A two-dimensional exciton on an ionized acceptor in a trap: a moment bootstrap for the energy, and which identities to add

Particles 1 and 2 move in the xy plane with masses 1 and 4 and charges −1 and 1, around a fixed particle 3 of charge −1. The distances of 1 and 2 from 3 are a and b, and from each other u. Throughout, ∇² stands for Σ∇ᵢ²/mᵢ and ∇f·∇g for Σ∇ᵢf·∇ᵢg/mᵢ, summed over the moving particles. Harmonic traps of frequencies 0.8 and 0.25 pull 1 and 2 towards 3. E is the ground-state energy. In units with ħ = 1, in which the Coulomb energy of unit charges at unit distance is 1,
  H = −∇²/2 + V, with V = 1/a − 1/b − 1/u + 8a²/25 + b²/8.
A large variational calculation gives E ≈ −7.22681 (computed). The task is to prove a lower bound without a basis set.

The configurations are |a − b| ≤ u ≤ a + b. The cosines of the triangle's angles at 1, 2 and 3 are c₁ = (a² + u² − b²)/(2au), c₂ = (b² + u² − a²)/(2bu) and c = (a² + b² − u²)/(2ab). The lowest state is unique and has no nodes, so it is a function of a, b and u. With Δ = ∇²,
  |∇a|² = 1, |∇b|² = 1/4, |∇u|² = 5/4, ∇a·∇b = 0, ∇a·∇u = c₁, ∇b·∇u = c₂/4, Δa = 1/a, Δb = 1/(4b), Δu = 5/(4u).

Let ψ be the lowest state, ⟨X⟩ the mean of X with weight |ψ|², and g = ∇ ln ψ. For any function f, ⟨f(H − E)⟩ = 0, which after integrating by parts reads
  ⟨f|g|²/2 + f(V − E) − Δf/4⟩ = 0.
For any vector field Y, integrating by parts gives
  ⟨Y·g + div Y/2⟩ = 0,
where div(h∇v) = ∇h·∇v + hΔv. Here Y and ∇f must stay bounded near the charges, have no jumps, and grow at most like a power, so that no boundary term is left. The bootstrap keeps a few of these identities, forgets that they come from a wave function, and allows any probability distribution of the configuration and of g that satisfies them. The bound is the lowest energy of any allowed distribution. An identity that this distribution already satisfies can't improve it alone. One that it violates may not either, if other distributions tie with it. To prove a bound, add the identities with multipliers, so that f and Y become sums, and κ multiplies the virial theorem, ⟨|g|²/2 − V′/2⟩ = 0, where V′ is the derivative of V with respect to a dilation, which multiplies each term by its degree in length. Completing the square in g gives
  ⟨f(V − E) − κV′/2 − Δf/4 + div Y/2 − |Y|²/(2(f + κ))⟩ ≤ 0, provided that f ≥ 0 and f + κ ≥ 0.
So if the function in these brackets is nowhere negative with E₀ in place of E, then (E − E₀)⟨f⟩ ≥ 0, and E ≥ E₀. “Proved” means that this was verified rigorously for all configurations by Bernstein subdivision. Proved bounds are rounded down, and the gaps and their percentages come from the bounds and E as printed. Limits are for ε → 0⁺, and a vanishing probability can still add to a mean that is large there. The distributions are rounded, so they meet even the kept identities only to within about 3% of their terms.

Each round scans a list of 29 simple identities for single additions, taking each f with its matching Y. It also looks for groups, by adding all the identities up to some degree and, if they gain, dropping the least useful in turn. It sets aside additions that gain too little, are numerically doubtful, or would bring more than 8 new identities or 20 in all. Of the rest it keeps the one with the largest estimate of ln(old gap/new gap)/(n + 1), even if another has a better bound. Here n is the number of identities added, and the gap is to the computed E. Any other additions shown are picked afterwards, and only if their bounds are worse and don't nearly tie. The tests on the distributions also come afterwards, and play no part in the choice.

Start with (1), (2), (3) and (4):
  (1) f = 1: ⟨|g|²⟩/2 + ⟨1/a⟩ − ⟨1/b⟩ − ⟨1/u⟩ + 8⟨a²⟩/25 + ⟨b²⟩/8 − E = 0.
  (2) Y = ∇a: ⟨∇a·g⟩ + ⟨1/a⟩/2 = 0.
  (3) Y = ∇b: ⟨∇b·g⟩ + ⟨1/b⟩/8 = 0.
  (4) Y = ∇u: ⟨∇u·g⟩ + 5⟨1/u⟩/8 = 0.
With f = 1 and Y = −0.05∇a + 8∇b + 1.6∇u, E ≥ −11.5 is proved, which leaves a gap of 4.3 to the computed E.
The allowed distribution with the lowest energy is about this one (computed), which no wave function has:
  probability 0.44 at a = 1.15, b = 0.036, u = 1.186 (in line on opposite sides of 3), with g = 0.05∇a − 8∇b − 1.6∇u
  probability 0.34 at a = 1.02, b = 1.079, u = 0.059 (in line on the same side of 3), with g = 0.05∇a − 8∇b − 1.6∇u
  probability 0.22 at a = 1.15, b = 0.032, u = 1.182 (in line on opposite sides of 3), with g = 0.05∇a − 8∇b − 1.6∇u

Round 1. Some of the candidate identities, tested on this distribution with E = −11.5:
  (5) f = u: ⟨u|g|²⟩/2 − 5⟨1/u⟩/16 − 1 + ⟨u/a⟩ − ⟨u/b⟩ + 8⟨a²u⟩/25 + ⟨b²u⟩/8 − E⟨u⟩ = 0.
    Here the left side is 10.2 − 2.0 − 1.0 + 0.7 − 22.6 + 0.3 + 0.003 + 9.2 ≈ −5.2.
  (6) Y = u∇b: ⟨u∇b·g⟩ + ⟨u/b⟩/8 + ⟨c₂⟩/8 = 0.
    Here the left side is −1.92 + 2.83 + 0.13 ≈ 1.04.
  (7) Y = u∇u: ⟨u∇u·g⟩ + 5/4 = 0.
    Here the left side is −3.17 + 1.25 ≈ −1.92.
  (8) f = b: ⟨b|g|²⟩/2 − ⟨1/b⟩/16 − 1 + ⟨b/a⟩ − ⟨b/u⟩ + 8⟨a²b⟩/25 + ⟨b³⟩/8 − E⟨b⟩ = 0.
    Here the left side is 5.02 − 1.21 − 1.00 + 0.38 − 6.24 + 0.13 + 0.05 + 4.48 ≈ 1.61.
  (9) Y = b∇u: ⟨b∇u·g⟩ + 5⟨b/u⟩/8 + ⟨c₂⟩/8 = 0.
    Here the left side is −1.58 + 3.90 + 0.13 ≈ 2.45.
  (10) f = a: ⟨a|g|²⟩/2 − ⟨1/a⟩/4 + 1 − ⟨a/b⟩ − ⟨a/u⟩ + 8⟨a³⟩/25 + ⟨ab²⟩/8 − E⟨a⟩ = 0.
    Here the left side is 14.1 − 0.2 + 1.0 − 22.3 − 6.5 + 0.4 + 0.05 + 12.7 ≈ −0.8.
  (11) Y = a∇a: ⟨a∇a·g⟩ + 1 = 0.
    Here the left side is −0.60 + 1.00 ≈ 0.40.
  (12) The virial theorem, from ⟨[H, G]⟩ = 0 for the generator G of dilations: ⟨|g|²⟩/2 + ⟨1/a⟩/2 − ⟨1/b⟩/2 − ⟨1/u⟩/2 − 8⟨a²⟩/25 − ⟨b²⟩/8 = 0.
    Here the left side is 12.8 + 0.5 − 9.7 − 3.2 − 0.4 − 0.05 ≈ −0.05.
  (13) Y = u∇a: ⟨u∇a·g⟩ + ⟨u/a⟩/2 + ⟨c₁⟩/2 = 0.
    Here the left side is −1.18 + 0.35 + 0.16 ≈ −0.67.
Adding identities to those kept so far would give (computed):
  (5), (6), (7), (8), (9), (10) and (11): E ≥ −7.9
  (12): no gain (meaning under about 1% of what is left to gain)
  (13): no gain
Keep (5), (6), (7), (8), (9), (10) and (11). Leaving one of them out would give, for example (computed):
  (5), (6), (7), (8), (9) and (10) alone: E ≥ −8.7
  (5), (6), (7), (8), (9) and (11) alone: E ≥ −8.3
With f = 1 + 0.7a + 0.53b + 3.03u and Y = (5a − 0.9)∇a + (8.3 + 30u)∇b + (3.12 + 3b − 1.2u)∇u, E ≥ −7.94 is proved, which leaves a gap of 0.71.
The allowed distribution with the lowest energy is about this one (computed), which no wave function has:
  probability 0.519 at a = 0.564, b = 0.078, u = 0.642 (in line on opposite sides of 3), with g = −0.57∇a − 8.15∇b − 0.76∇u
  probability 0.35 at a = 1.026, b = 0.044, u = 0.982 (in line on the same side of 3), with g = −0.9∇a − 8.01∇b − 0.44∇u
  probability 0.074 at a = 0.102, b = 0.135, u = 0.033 (in line on the same side of 3), with g = 0.31∇a − 7.47∇b − 2.8∇u
  probability 0.042 at a = 0.8, b = 0.8, u = 1.6 (in line on opposite sides of 3), with g = −0.45∇a − 8.24∇b − 0.53∇u
  probability 0.015 at a = 1.93, b = 1.8, u = 0.13 (in line on the same side of 3), with g = −2.37∇a − 3.3∇b − 2.26∇u
  probability 1.7ε² at a = ε + ε², b = ε², u = ε (both at 3, in line on the same side of 3), with g = 0.9∇a − 8.3∇b − 3.12∇u
  probability 0.11ε² at a = ε, b = ε + ε², u = ε² (both at 3, in line on the same side of 3), with g = 0.9∇a − 8.3∇b − 3.12∇u

Round 2. Some of the candidate identities, tested on this distribution with E = −7.94:
  (14) Y = a∇u: ⟨a∇u·g⟩ + 5⟨a/u⟩/8 + ⟨c₁⟩/2 = 0.
    Here the left side is −1.12 + 0.81 + 0.43 ≈ 0.12.
  (15) Y = a²∇u: ⟨a²∇u·g⟩ + 5⟨a²/u⟩/8 + ⟨ac₁⟩ = 0.
    Here the left side is −0.718 + 0.689 + 0.707 ≈ 0.678.
  (16) f = u²: ⟨u²|g|²⟩/2 − 5/4 + ⟨u²/a⟩ − ⟨u²/b⟩ − ⟨u⟩ + 8⟨a²u²⟩/25 + ⟨b²u²⟩/8 − E⟨u²⟩ = 0.
    Here the left side is 6.1 − 1.3 + 0.8 − 10.5 − 0.7 + 0.2 + 0.009 + 5.2 ≈ −0.2.
  (17) Y = u²∇a: ⟨u²∇a·g⟩ + ⟨u²/a⟩/2 + ⟨uc₁⟩ = 0.
    Here the left side is −0.843 + 0.422 + 0.744 ≈ 0.323.
  (18) Y = u²∇b: ⟨u²∇b·g⟩ + ⟨u²/b⟩/8 + ⟨uc₂⟩/4 = 0.
    Here the left side is −1.35 + 1.32 + 0.01 ≈ −0.02.
  (19) Y = u²∇u: ⟨u²∇u·g⟩ + 15⟨u⟩/8 = 0.
    Here the left side is −0.92 + 1.40 ≈ 0.48.
Adding identities to those kept so far would give (computed):
  (14): E ≥ −7.89
  (15): E ≥ −7.77
  (16), (17), (18) and (19): E ≥ −7.84
Keep (15). With f = 1 + 0.87a + 0.5b + 1.72u and Y = (4.5a − 0.9)∇a + (8.25 + 21u)∇b + (2.66 + 1.3b − 2.2u + a²)∇u, E ≥ −7.8 is proved, which leaves a gap of 0.57.

Round 3. Some of the candidate identities:
  (20) Y = a∇b: ⟨a∇b·g⟩ + ⟨a/b⟩/8 = 0.
  (21) Y = b∇b: ⟨b∇b·g⟩ + 1/4 = 0.
Adding identities to those kept so far would give (computed):
  (20): E ≥ −7.63
  (21): E ≥ −7.75
  (14): no gain
  (13): E ≥ −7.76
Keep (20). With f = 1 + 2.5a + 0.35b + 1.37u and Y = (6a − 0.74)∇a + (8.33 + 16a + 15u)∇b + (2.48 + 3.5b − 2.9u + 1.5a²)∇u, E ≥ −7.64 is proved, which leaves a gap of 0.41.
The allowed distribution with the lowest energy is about this one (computed), which no wave function has:
  probability 0.59 at a = 0.91, b = 0.064, u = 0.892 (72° apart as seen from 3), with g = −∇a − 8.03∇b − 0.3∇u
  probability 0.24 at a = 0.213, b = 0.035, u = 0.248 (in line on opposite sides of 3), with g = −0.29∇a − 8.2∇b − ∇u
  probability 0.085 at a = 1.276, b = 0.781, u = 1.585 (98° apart as seen from 3), with g = −∇a − 7.92∇b − 0.46∇u
  probability 0.064 at a = 0.15, b = 0.2, u = 0.05 (in line on the same side of 3), with g = −0.11∇a − 7.59∇b − 2∇u
  probability 0.021 at a = 2, b = 0.11, u = 2.11 (in line on opposite sides of 3), with g = −1.3∇a − 8.06∇b − 0.31∇u
  probability 0.24ε at a = 0.3, b = 0.3 + ε, u = ε (particles 1 and 2 together), with g = −0.57∇a − 7.08∇b − 2∇u
  probability 0.042ε at a = 40 + ε, b = ε, u = 40 (particle 2 at 3, in line on the same side of 3), with g = −1.5∇a − 8.01∇b − 14.7∇u

Round 4. Some of the candidate identities, tested on this distribution with E = −7.64:
  (22) Y = b∇a: ⟨b∇a·g⟩ + ⟨b/a⟩/2 = 0.
    Here the left side is −0.132 + 0.110 ≈ −0.022.
  (19) as above.
    Here the left side is −1.37 + 1.44 ≈ 0.07.
  (13) as above.
    Here the left side is −1.01 + 0.50 + 0.43 ≈ −0.08.
  (17) as above.
    Here the left side is −1.08 + 0.40 + 0.74 ≈ 0.06.
  (23) f = bu: ⟨bu|g|²⟩/2 − 5⟨b/u⟩/16 − ⟨u/b⟩/16 + ⟨bu/a⟩ − ⟨b⟩ − ⟨u⟩ − ⟨c₂⟩/8 + 8⟨a²bu⟩/25 + ⟨b³u⟩/8 − E⟨bu⟩ = 0.
    Here the left side is 1.37 − 0.14 − 0.76 + 0.14 − 0.13 − 0.77 − 0.03 + 0.07 + 0.008 + 1.12 ≈ 0.88.
  (24) Y = bu∇b: ⟨bu∇b·g⟩ + ⟨u⟩/4 + ⟨bc₂⟩/8 = 0.
    Here the left side is −0.299 + 0.192 + 0.007 ≈ −0.100.
  (25) Y = bu∇u: ⟨bu∇u·g⟩ + 5⟨b⟩/4 + ⟨uc₂⟩/8 = 0.
    Here the left side is −0.336 + 0.160 + 0.007 ≈ −0.169.
  (12) as above.
    Here the left side is 9.77 + 1.14 − 8.37 − 1.61 − 0.23 − 0.007 ≈ 0.69.
  (21) as above.
    Here the left side is −0.266 + 0.250 ≈ −0.016.
Adding identities to those kept so far would give (computed):
  (22): no gain
  (19): no gain
  (13): E ≥ −7.60
  (12), (13), (17), (23), (24) and (25): E ≥ −7.46
  (21): E ≥ −7.61
Keep (12), (13), (17), (23), (24) and (25). Leaving one of them out would give, for example (computed):
  (13), (17), (23), (24) and (25) alone: E ≥ −7.53
  (12), (13), (17), (23) and (24) alone: E ≥ −7.50
With f = 1 + 2.3a + 0.7b + 2.415u + 1.3bu, Y = (−1.54 + 7.7a − 2u + 2u²)∇a + (11.62 + 10a + 28.4u + 14bu)∇b + (3.46 + 5.7b − 2.23u + 0.86a² − 6bu)∇u and κ = 0.8, E ≥ −7.47 is proved, which leaves a gap of 0.24.
One more round was tried, but did not end in a better proved bound.

With 19 identities, the gap is 5.7% of the first one.